A particle in a polyomino of 20 squares

· · A B C ·
· · D E F ·
G H I J K L
M N O P Q R
S T · · · ·

A to T are unit squares. Bound the lowest eigenvalue λ of the continuum −∇² in the lettered region, with ψ = 0 on its walls. Which shared edges matter most to the lower bound?

Bounds are rounded outwards (lower ones down, upper ones up). Gaps and losses come from the printed bounds.

Enlarging the region lowers λ, so the enclosing 6×5 box gives λ ≥ π²(1/36 + 1/25) ≥ 0.6689. Rounding it into a disc of the same area 20 also lowers it (Faber–Krahn), so λ ≥ 2.4048²π/20 ≥ 0.9084. Along a wall-to-wall chord of length ℓ, the kinetic energy is at least π²/ℓ² per unit probability. Summed over the axis-parallel chords through a point, 1/ℓ² is 1/36 + 1/16 = 13/144 in I, J, K, O, P and Q; 1/36 + 1/9 = 5/36 in G, H, M and N; 1/16 + 1/9 = 25/144 in A, B, C, D, E and F; 1/36 + 1/4 = 5/18 in L and R; 1/9 + 1/4 = 13/36 in S and T. So λ ≥ 13π²/144 ≥ 0.8910.

The inscribed 3×4 rectangle ABCDEFIJKOPQ gives λ ≤ 25π²/144 ≤ 1.714. A better trial state mixes the normalized ground states of two rectangles, each extended by zero: u₁ on ABCDEFIJKOPQ (3×4, level 1.714) and u₂ on GHIJKLMNOPQR (6×2, level 2.742). Where they overlap, (∫uᵢuⱼ, ∫∇uᵢ·∇uⱼ) is (0.492, 0.439) for u₁u₂. These are rounded to the safe side, and ψ = 10u₁ + 3u₂ has ∫ψ² ≥ 138.52 and ∫|∇ψ|² ≤ 222.418, so λ ≤ 1.606.

Hersch's method gives each shared edge its own number p, and adds p∫ψ² over that edge to the energy on one side and −p∫ψ² on the other, which changes nothing in total. Each square then separates into intervals with these Robin coefficients at their ends (∞ at walls), and λ is at least the lowest square's level. The table gives each interval's two coefficients and its ground state, with rounded constants and coordinates measured within the square, and adds up the exact levels, each rounded down.

square | x ends: ground state | y ends: ground state | level ≥
A | (∞, −0.63): sin(1.02x) | (−0.88, ∞): sin(0.593(1−y)) | 1.031 + 0.351 = 1.382
B | (0.63, 0.64): cos(1.07x − 0.53) | (−0.92, ∞): sin(0.486(1−y)) | 1.146 + 0.236 = 1.382
C | (−0.64, ∞): sin(1.00(1−x)) | (−0.87, ∞): sin(0.616(1−y)) | 1.005 + 0.380 = 1.385
D | (∞, −0.44): sin(1.23x) | (−0.55, 0.88): sinh(0.373(1−y) + 0.45) | 1.503 − 0.139 = 1.364
E | (0.44, 0.5): cos(0.933x − 0.44) | (−0.15, 0.92): cos(0.707y + 0.21) | 0.870 + 0.499 = 1.369
F | (−0.5, ∞): sin(1.17(1−x)) | (−0.45, 0.87): sin(0.158(1−y) + 0.18) | 1.358 + 0.024 = 1.382
G | (∞, −1.03): sinh(0.301x) | (−0.46, ∞): sin(1.21(1−y)) | −0.091 + 1.455 = 1.364
H | (1.03, −1.14): cosh(1.15x + 1.4) | (0.12, ∞): sin(1.64(1−y)) | −1.330 + 2.701 = 1.371
I | (1.14, −0.28): sin(0.646x + 0.52) | (0.48, 0.55): cos(0.973y − 0.46) | 0.417 + 0.946 = 1.363
J | (0.28, 0.4): cos(0.800x − 0.34) | (0.68, 0.15): cos(0.850y − 0.67) | 0.640 + 0.721 = 1.361
K | (−0.4, 1.63): sin(0.638(1−x) + 0.37) | (0.6, 0.45): cos(0.980y − 0.55) | 0.406 + 0.960 = 1.366
L | (−1.63, ∞): sinh(1.46(1−x)) | (0.59, ∞): sin(1.88(1−y)) | −2.146 + 3.517 = 1.371
M | (∞, −0.9): sin(0.542x) | (0.76, 0.46): cos(1.04y − 0.63) | 0.294 + 1.090 = 1.384
N | (0.9, −0.15): cos(0.699x − 0.91) | (1.69, −0.12): sin(0.937y + 0.51) | 0.488 + 0.878 = 1.366
O | (0.15, −0.17): cosh(0.214x + 0.87) | (∞, −0.48): sin(1.19y) | −0.046 + 1.407 = 1.361
P | (0.17, 0.32): cos(0.683x − 0.24) | (∞, −0.68): sin(0.949y) | 0.465 + 0.900 = 1.365
Q | (−0.32, 0.92): sin(0.504(1−x) + 0.50) | (∞, −0.6): sin(1.05y) | 0.253 + 1.108 = 1.361
R | (−0.92, ∞): sin(0.486(1−x)) | (∞, −0.59): sin(1.06y) | 0.236 + 1.133 = 1.369
S | (∞, −0.76): sin(0.828x) | (∞, −0.76): sin(0.828y) | 0.686 + 0.686 = 1.372
T | (0.76, ∞): sin(1.94(1−x)) | (∞, −1.69): sinh(1.54y) | 3.777 − 2.378 = 1.399

Hence λ ≥ 1.361, set by J, O and Q. Subdividing tightens this. Each row below uses the optimal p on its grid for the lower bound, and Rayleigh–Ritz with piecewise biquadratic functions for the upper one. Graded parts grow as 1:3:5:… from both ends.

parts per side | numbers p | functions | lower | upper | gap/upper | time
1 | 29 | 59 | 1.367 | 1.457 | 6.2% | 10 ms
2 equal | 138 | 277 | 1.406 | 1.449 | 3.0% | 20 ms
4 equal | 596 | 1193 | 1.426 | 1.446 | 1.4% | 60 ms
8 equal | 2472 | 4945 | 1.4358 | 1.4439 | 0.56% | 0.2 s
8 graded | 2472 | 4945 | 1.4387 | 1.4433 | 0.32% | 0.2 s
16 graded | 10064 | 20129 | 1.4418 | 1.4432 | 0.097% | 1.2 s

The certificate's 1.361 closes 85% of the gap between Faber–Krahn's 0.9084 and the upper bound 1.4432.

The undivided squares give 1.367 with optimal p. Here one edge at a time is held at p = 0, a plain Neumann cut, and the others are re-optimized.

edge | size of its best p | λ ≥ | loss
K–L | 1.63 | 1.260 | 0.107
H–I | 1.14 | 1.269 | 0.098
B–E | 0.93 | 1.269 | 0.098
J–P | 0.68 | 1.277 | 0.090
E–F | 0.51 | 1.316 | 0.051
D–I | 0.55 | 1.319 | 0.048
J–K | 0.40 | 1.322 | 0.045
D–E | 0.44 | 1.325 | 0.042
N–T | 1.70 | 1.325 | 0.042
K–Q | 0.60 | 1.327 | 0.040
I–O | 0.48 | 1.330 | 0.037
F–K | 0.45 | 1.340 | 0.027
I–J | 0.28 | 1.340 | 0.027
A–D | 0.89 | 1.344 | 0.023

No other edge costs more than the last row. The largest p, 1.70 at N–T, isn't the most needed: its two squares hold 1.9% of the best trial state, and those of K–L hold 11%.